Which solvable potential comes closest to a Song–Lin-type potential for charmonium?

In the continuum in three dimensions, H = −0.625∇² + V(r), in GeV and GeV⁻¹, for two quarks of mass 1.6, with V(r) = −0.9/√r + 0.5√r. With n radial nodes, bound the levels (n = 1, ℓ = 2), (n = 2, ℓ = 1), (n = 0, ℓ = 4) and (n = 2, ℓ = 3) by pointwise comparison with solvable potentials. Errors, in brackets, are relative to the kinetic energy.

Bounds are rounded outwards (lower ones down, upper ones up). Errors and the gap come from the printed numbers.

Let U be V plus the centrifugal term. If U − W ≥ c everywhere, min–max puts each level above c plus W's level, and U − W ≤ c puts it below. Each c is proved in interval arithmetic, for rounded parameters. Only some of the forms tried are listed. On each side the last is the best, leaving aside any that barely improves on a simpler one. Errors are measured from the middle of the node count's interval.

For n = 1, ℓ = 2, U = −0.9/√r + 0.5√r + 3.75/r², and a validated node count gives 1.25604 < E < 1.25605, with a kinetic energy near 0.406.
- The Coulomb form, W = 0.625[s(s − 1)/r² − b/r], has the level 0.625[−b²/(2n + 2s)²]. With s = 3 and b = 6.23: W = 3.75/r² − 3.89375/r and U − W ≥ 1.4941, tightest at r ≈ 5.1. Adding 0.625[−(6.23/8)²] ≈ −0.3790 gives E ≥ 1.115 (35%).
- The Pöschl–Teller form, W = 0.625[α²s(s − 1)/sinh²(αr) − α²b(b + 1) sech²(αr)], has the level 0.625[−α²(b − s − 2n)²] if b > s + 2n. With α = 0.14, s = 2.55 and b = 9.71: W = 0.048418125/sinh²(0.14r) − 1.273927725 sech²(0.14r) and U − W ≥ 1.5715, tightest at r ≈ 2.5 and 7.8. Adding 0.625[−(0.14·5.16)²] ≈ −0.3262 gives E ≥ 1.245 (2.7%).
- From below, the search found no gain from moving s away from 3 in the Coulomb form.
- The oscillator form, W = 0.625[s(s − 1)/r² + b²r²], has the level 0.625[b(4n + 2s + 1)]. With s = 3 and b = 0.12: W = 3.75/r² + 0.009r² and U − W ≤ 0.5426, tightest at r ≈ 6.8. Adding 0.625[0.12·11] ≈ 0.8250 gives E ≤ 1.368 (28%).
- The trigonometric Rosen–Morse form, W = 0.625[s(s − 1)α²/sin²(αr) − bα cot(αr)], has the level 0.625[−b²/(2n + 2s)² + α²(n + s)²] inside a wall at π/α. With α = 0.16, s = 3.88 and b = 6.37: W = 0.1787904/sin²(0.16r) − 0.637 cot(0.16r) and U − W ≤ 1.15058, tightest at r ≈ 2.7 and 8.2. Adding 0.625[0.7808² − (6.37/9.76)²] ≈ 0.11480 gives E ≤ 1.2654 (2.3%).
- From above, the search found no gain from moving s away from 3 in the oscillator form.
The gap is 5.0%. This is how far the two best curves lie from U:
r | 1.9 | 3 | 6.9 | 8.7 | 11
probability inside r | 2% | 15% | 50% | 85% | 99%
Pöschl–Teller, below | 0.0230 | 0.0059 | 0.0028 | 0.0044 | 0.0507
trigonometric Rosen–Morse, above | 0.0404 | 0.0024 | 0.0042 | 0.0009 | 0.0400

For n = 2, ℓ = 1, U = −0.9/√r + 0.5√r + 1.25/r², and a validated node count gives 1.3489 < E < 1.3490, with a kinetic energy near 0.421.
- Coulomb, with s = 2 and b = 6.3: W = 1.25/r² − 3.9375/r and U − W ≥ 1.5026, tightest at r ≈ 5.1. Adding 0.625[−(6.3/8)²] ≈ −0.3876 gives E ≥ 1.115 (56%).
- Pöschl–Teller, with α = 0.15, s = 1.6 and b = 9.68: W = 0.0135/sinh²(0.15r) − 1.453815 sech²(0.15r) and U − W ≥ 1.5519, tightest at r ≈ 1.6 and 8.4. Adding 0.625[−(0.15·4.08)²] ≈ −0.2341 gives E ≥ 1.317 (7.6%).
- Oscillator, with s = 2 and b = 0.106: W = 1.25/r² + 0.0070225r² and U − W ≤ 0.647, tightest at r ≈ 7.8. Adding 0.625[0.106·13] ≈ 0.8613 gives E ≤ 1.509 (38%).
- Trigonometric Rosen–Morse, with α = 0.17, s = 2.85 and b = 5.37: W = 0.09523453125/sin²(0.17r) − 0.5705625 cot(0.17r) and U − W ≤ 1.1434, tightest at r ≈ 1.8 and 9.1. Adding 0.625[0.8245² − (5.37/9.7)²] ≈ 0.2333 gives E ≤ 1.377 (6.7%).

For n = 0, ℓ = 4, U = −0.9/√r + 0.5√r + 12.5/r², and a validated node count gives 1.33062 < E < 1.33063, with a kinetic energy near 0.409.
- Coulomb, with s = 5 and b = 8.08: W = 12.5/r² − 5.05/r and U − W ≥ 1.6979, tightest at r ≈ 6.3. Adding 0.625[−(8.08/10)²] ≈ −0.4080 gives E ≥ 1.289 (10%).
- Pöschl–Teller, with α = 0.11, s = 4.41 and b = 12.2: W = 0.11372563125/sinh²(0.11r) − 1.217865 sech²(0.11r) and U − W ≥ 1.78726, tightest at r ≈ 7.9. Adding 0.625[−(0.11·7.79)²] ≈ −0.45892 gives E ≥ 1.3283 (0.57%).
- Oscillator, with s = 5 and b = 0.119: W = 12.5/r² + 0.008850625r² and U − W ≤ 0.5495, tightest at r ≈ 6.8. Adding 0.625[0.119·11] ≈ 0.8181 gives E ≤ 1.368 (9.1%).
- Trigonometric Rosen–Morse, with α = 0.13, s = 6.07 and b = 8.89: W = 0.32505988125/sin²(0.13r) − 0.7223125 cot(0.13r) and U − W ≤ 1.27831, tightest at r ≈ 4.7 and 8.0. Adding 0.625[0.7891² − (8.89/12.14)²] ≈ 0.05402 gives E ≤ 1.3324 (0.43%).

For n = 2, ℓ = 3, U = −0.9/√r + 0.5√r + 7.5/r², and a validated node count gives 1.6200 < E < 1.6201, with a kinetic energy near 0.453.
- Coulomb, with s = 4 and b = 9.85: W = 7.5/r² − 6.15625/r and U − W ≥ 1.8611, tightest at r ≈ 7.3. Adding 0.625[−(9.85/12)²] ≈ −0.421105 gives E ≥ 1.439 (40%).
- Pöschl–Teller, with α = 0.096, s = 3.38 and b = 15.5: W = 0.046335744/sinh²(0.096r) − 1.47312 sech²(0.096r) and U − W ≥ 1.9869, tightest at r ≈ 11. Adding 0.625[−(0.096·8.12)²] ≈ −0.3798 gives E ≥ 1.607 (2.9%).
- Oscillator, with s = 4 and b = 0.0876: W = 7.5/r² + 0.0047961r² and U − W ≤ 0.8172, tightest at r ≈ 9.8. Adding 0.625[0.0876·17] ≈ 0.9308 gives E ≤ 1.748 (28%).
- Trigonometric Rosen–Morse, with α = 0.12, s = 5.22 and b = 9.17: W = 0.1982556/sin²(0.12r) − 0.68775 cot(0.12r) and U − W ≤ 1.4145, tightest at r ≈ 3.4 and 11. Adding 0.625[0.8664² − (9.17/14.44)²] ≈ 0.2171 gives E ≤ 1.632 (2.6%).

By these comparisons, the step from (n = 1, ℓ = 2) up to (n = 0, ℓ = 4) is between 0.062 and 0.088, which proves their order.